Density-matrix conditions for an acyclic C₉H₁₁ cation in the extended Hubbard model

The neutral parent is C₉H₁₁, with the SMILES [CH2]C(=C)C(=C)C(=C)C=C. Its nine carbons, numbered in that order, have one π orbital each, and the eight bonds are 1–2–3, 4–5, 6–7, 8–9, 2–4, 4–6 and 6–8. The Hamiltonian is H = −t Σ hᵢⱼ + U Σ nᵢ↑nᵢ↓ + V Σ (nᵢ − 1)(nⱼ − 1), where hᵢⱼ = Σσ (c†ᵢσ cⱼσ + h.c.) hops along a bond. Here t = 1, U = 8 and V = 1.5 on the bonds, so energies are in units of t.

We bound E₀, the lowest energy of this finite lattice model with eight π electrons and any spin, by minimizing ⟨H⟩ under conditions that every two-electron density matrix obeys. The dual solutions are verified in interval arithmetic.

Bounds are rounded outwards (lower ones down, upper ones up, after a tiny safety margin that can shift even round values). Gaps, gains and their percentages come from the printed numbers.

The Hückel levels are ±2.165, ±1.528, ±0.854, ±0.501 and 0, so eight free electrons close a shell below a gap of 0.501. The best determinant found, with Sᶻ = 1, gives E₀ ≤ −3.485 and a Lanczos vector of spin 1 over 15,876 determinants gives E₀ ≤ −4.536, a correlation energy of 1.051.

Averaged over spin rotations and the symmetry (1↔3), the one- and two-electron density matrices have 1218 distinct entries, which fix ⟨H⟩ and are tied by ⟨Σnᵢ⟩ = 8 and ⟨c†c(Σnᵢ − 8)⟩ = 0. Condition D asks for ⟨A†A⟩ ≥ 0 for every combination A of products cc, which gives blocks of 45 singlet and 36 triplet pairs. Alone, it lets all 28 electron pairs take the ground state of two electrons with the one-body terms divided by 7, after the products of charges are expanded. That energy is at least −1.5153 for a singlet and −1.5150 for a triplet, so E₀ ≥ 12 + 28×(−1.5153) = −30.4284. This puts 4.20 electrons in one orbital.

Q does the same for c†c†, and G for c†c less a constant, with 81 charge and 81 spin operators. T1 and T2 ask for ⟨A†A + AA†⟩ ≥ 0 with A made of ccc or of c†cc, in which three-electron terms cancel. Here their terms lie on at most two atoms or on one of the 10 connected triples. Symmetry splits the blocks further.

conditions | largest block | seconds | E₀ ≥ | gap/correlation energy
DQ | 37 | 1.7 | −11.197 | 634%
DG | 65 | 3.4 | −5.784 | 119%
DQG | 65 | 3.6 | −5.678 | 109%
DQG + T1 | 74 | 4.6 | −5.021 | 46%
DQG + T2 terms within a bond | 65 | 3.9 | −5.628 | 104%
DQG + T2 terms on any two atoms | 179 | 6.4 | −5.304 | 73%
DQG + T1 + T2 | 230 | 12 | −4.904 | 35%

The optima found violate the missing conditions by these lowest eigenvalues, for A with a unit vector of coefficients over distinct products of spin orbitals.

optimum | Q (singlet, triplet) | G (charge, spin) | T1 (spin ½, 3/2) | T2 (spin ½, 3/2)
D | −2.9, −2.9 | −12, −13 | −2.9, −2.1 | −11, −11
DQ | imposed | −1.4, −0.98 | −0.49, −0.30 | −1.3, −0.95
DG | −0.063, −0.0076 | imposed | −0.095, −0.027 | −0.12, −0.049
DQG | imposed | imposed | −0.094, −0.028 | −0.094, −0.051
DQG + T1 | imposed | imposed | imposed | −0.032, −0.041

A most violated T2 operator at the DQG optimum has 3%, 62% and 35% of its weight on one, two and three atoms. Of the 0.774 that T1 and T2 gain together, T1 alone brings 85% and T2 within bonds 6%. Taking one block out of DQG lowers its unrounded bound by 5.520 for G's charge block, 1.143 for D's singlets, 0.296 for G's spin block, 0.106 for Q's singlets and 0.023 for D's triplets, and by under 0.001 for Q's triplets. Some of the uncertified optimal moments compare with the symmetry-averaged trial state's as follows.

moment | DQ | DQG | all five | trial state
⟨n₁⟩ | 0.848 | 0.901 | 0.902 | 0.949
⟨n₂⟩ | 0.926 | 0.855 | 0.883 | 0.901
⟨n₄⟩ | 0.949 | 0.875 | 0.837 | 0.760
⟨n₅⟩ | 0.896 | 0.906 | 0.891 | 0.867
⟨n₆⟩ | 0.944 | 0.855 | 0.850 | 0.808
⟨n₁↑n₁↓⟩ | 0.000 | 0.011 | 0.017 | 0.019
⟨n₂↑n₂↓⟩ | 0.000 | 0.042 | 0.064 | 0.064
⟨n₄↑n₄↓⟩ | 0.000 | 0.042 | 0.060 | 0.050
⟨n₅↑n₅↓⟩ | 0.000 | 0.013 | 0.015 | 0.011
⟨n₆↑n₆↓⟩ | 0.000 | 0.039 | 0.060 | 0.055
⟨h₁₂⟩ | 0.212 | 0.854 | 0.818 | 0.763
⟨h₂₄⟩ | 0.122 | 0.652 | 0.763 | 0.715
⟨h₄₅⟩ | 0.145 | 0.919 | 0.878 | 0.838
⟨h₄₆⟩ | 0.107 | 0.683 | 0.796 | 0.822
⟨h₆₇⟩ | 0.161 | 0.872 | 0.877 | 0.876
⟨S₁·S₂⟩ | 0.000 | −0.352 | −0.322 | −0.327
⟨S₂·S₄⟩ | 0.000 | −0.182 | −0.165 | −0.110
⟨S₄·S₅⟩ | 0.000 | −0.419 | −0.351 | −0.242
⟨S₄·S₆⟩ | 0.000 | −0.204 | −0.166 | −0.113
natural occupation 3 | 1.000 | 1.410 | 1.428 | 1.470
natural occupation 4 | 1.000 | 1.111 | 1.027 | 1.000
natural occupation 5 | 1.000 | 0.804 | 0.824 | 0.968
natural occupation 6 | 1.000 | 0.471 | 0.466 | 0.458

As the electron number N varies, the first three rungs give these lower bounds.

N | best determinant | trial spin | E₀ ≤ | DQ | DG | DQG | last gap/correlation energy
7 | −4.316 | 1/2 | −5.516 | −10.302 | −6.498 | −6.423 | 76%
8 | −3.485 | 1 | −4.536 | −11.197 | −5.784 | −5.678 | 109%
9 | −2.374 | 1/2 | −3.123 | −12.001 | −3.482 | −3.453 | 44%
10 | 4.515 | 1 | 3.464 | −3.197 | 1.113 | 2.322 | 109%
11 | 11.684 | 1/2 | 10.484 | 5.698 | 6.984 | 9.577 | 76%